Nucleation of superconductivity at a surface in a stepped magnetic field

The linearized Ginzburg–Landau operator H = −∂²/∂x² + (−i∂/∂y − A(x))² + V(x) acts in the continuum half-plane, with ∂ψ/∂x = ½ψ at x = 0. The field B = A′ is 0 for 0 < x < 1 and 1 for x > 1, and A(0) = 0. V is −0.5 for 0 < x < 1, and otherwise 0. Enclose E, the bottom of the spectrum.

Bounds are rounded outwards (lower ones down, upper ones up), and the least values of G and the parabolas' minima are rounded down. Gaps come from the printed numbers.

Here A = 0 and x − 1 in turn. For ψ = e^(iky)f(x), the potential for f is (A − k)² + V, with lowest level E(k).

From above, take f = 6 + x − x² on 0 < x < 3, and 0 elsewhere.
x | ∫f² | ∫f′² | ∫Af² | ∫A²f²
0 to 1 | 1141/30 | 1/3 | 0 | 0
1 to 3 | 496/15 | 62/3 | 292/15 | 1808/105
The best k is ⟨A⟩ ≈ 0.2738, with energy 0.2954 + 0.2422 − 0.0750 − 0.0143 (the last from V and the boundary), so E ≤ 0.449.

At k = 0.2, for any continuous F, expanding ∫(f′ + Ff)² ≥ 0 bounds E(k) by the least of G = F′ − F² + (A − 0.2)² + V.
x | F | G | least
0 to 0.25 | −0.5 + x | 0.29 + x − x² | 0.290
0.25 to 0.5 | −0.45 + 0.8x | 0.1375 + 0.72x − 0.64x² | 0.277
0.5 to 0.75 | −0.43 + 0.76x | 0.1151 + 0.6536x − 0.5776x² | 0.280
0.75 to 1 | −0.52 + 0.88x | 0.1496 + 0.9152x − 0.7744x² | 0.290
1 to 1.25 | −0.16 + 0.52x | 1.9344 − 2.2336x + 0.7296x² | 0.282
1.25 to 1.5 | −0.26 + 0.6x | 1.9724 − 2.088x + 0.64x² | 0.280
1.5 to 1.75 | −0.26 + 0.6x | 1.9724 − 2.088x + 0.64x² | 0.269
1.75 to 2 | −0.26 + 0.6x | 1.9724 − 2.088x + 0.64x² | 0.278
above 2 | −0.86 + 0.9x | 1.6004 − 0.852x + 0.19x² | 0.645
The boundary term has the right sign, as F(0) = −0.5 ≥ −0.5, so E(0.2) ≥ 0.269, against an uncertified estimate of 0.350.

Outside −2.5 ≤ k ≤ 2.5, |A − k| ≥ 2.5 for 0 ≤ x ≤ 1. Any zero of A − k then has 2.5 magnetic lengths of uniform field on each side. Cut out with Neumann ends, that oscillator starts above 0.98|B|, and the potential is higher everywhere else, so E(k) ≥ 0.98. In between, E(k) − k² is a minimum of functions linear in k, so it's concave and lies above its chords. Fine step potentials bound E(k) at each node:
k | E(k) ≥ | parabola below E back to the last node (rounded) | its minimum
−2.5 | 7.058 | – | –
−0.3 | 0.561 | k² − 0.1532k + 0.4250 | 0.561 at −0.3
0.2 | 0.350 | k² − 0.3220k + 0.3744 | 0.348 at 0.16
0.4 | 0.378 | k² − 0.4600k + 0.4020 | 0.349 at 0.23
1 | 0.716 | k² − 0.8367k + 0.5527 | 0.377 at 0.42
1.7 | 0.976 | k² − 2.3286k + 2.0446 | 0.689 at 1.16
2.5 | 0.999 | k² − 4.1713k + 5.1771 | 0.827 at 2.09
The weakest stretch, −0.3 to 0.2, gives E ≥ 0.348.

Finite elements at k = 0.204 give E ≤ 0.350052. Adding nodes where the bound is weakest, with each E(k) bounded to five places:
nodes | weakest k | lower | gap/max abs(B) | seconds
2 | 0.61 | −2.6 | 3.0 | 0.6
4 | 1.66 | 0.286 | 0.064 | 0.9
7 | 0.16 | 0.3485 | 0.0016 | 1
10 | 0.19 | 0.349993 | 5.9e-5 | 2
With 10 nodes, the parabolas stay above the unrounded upper bound outside [0.1, 0.24], so any minimizing k lies there.

At k = 0.204, ⟨x⟩ ≈ 0.91, ⟨(A − k)²⟩ ≈ 0.133 and E″ ≈ 1.6, and the regions hold 0.6074 and 0.3926 of the state (uncertified). The band dips at least 0.649 below the bulk Landau level 1.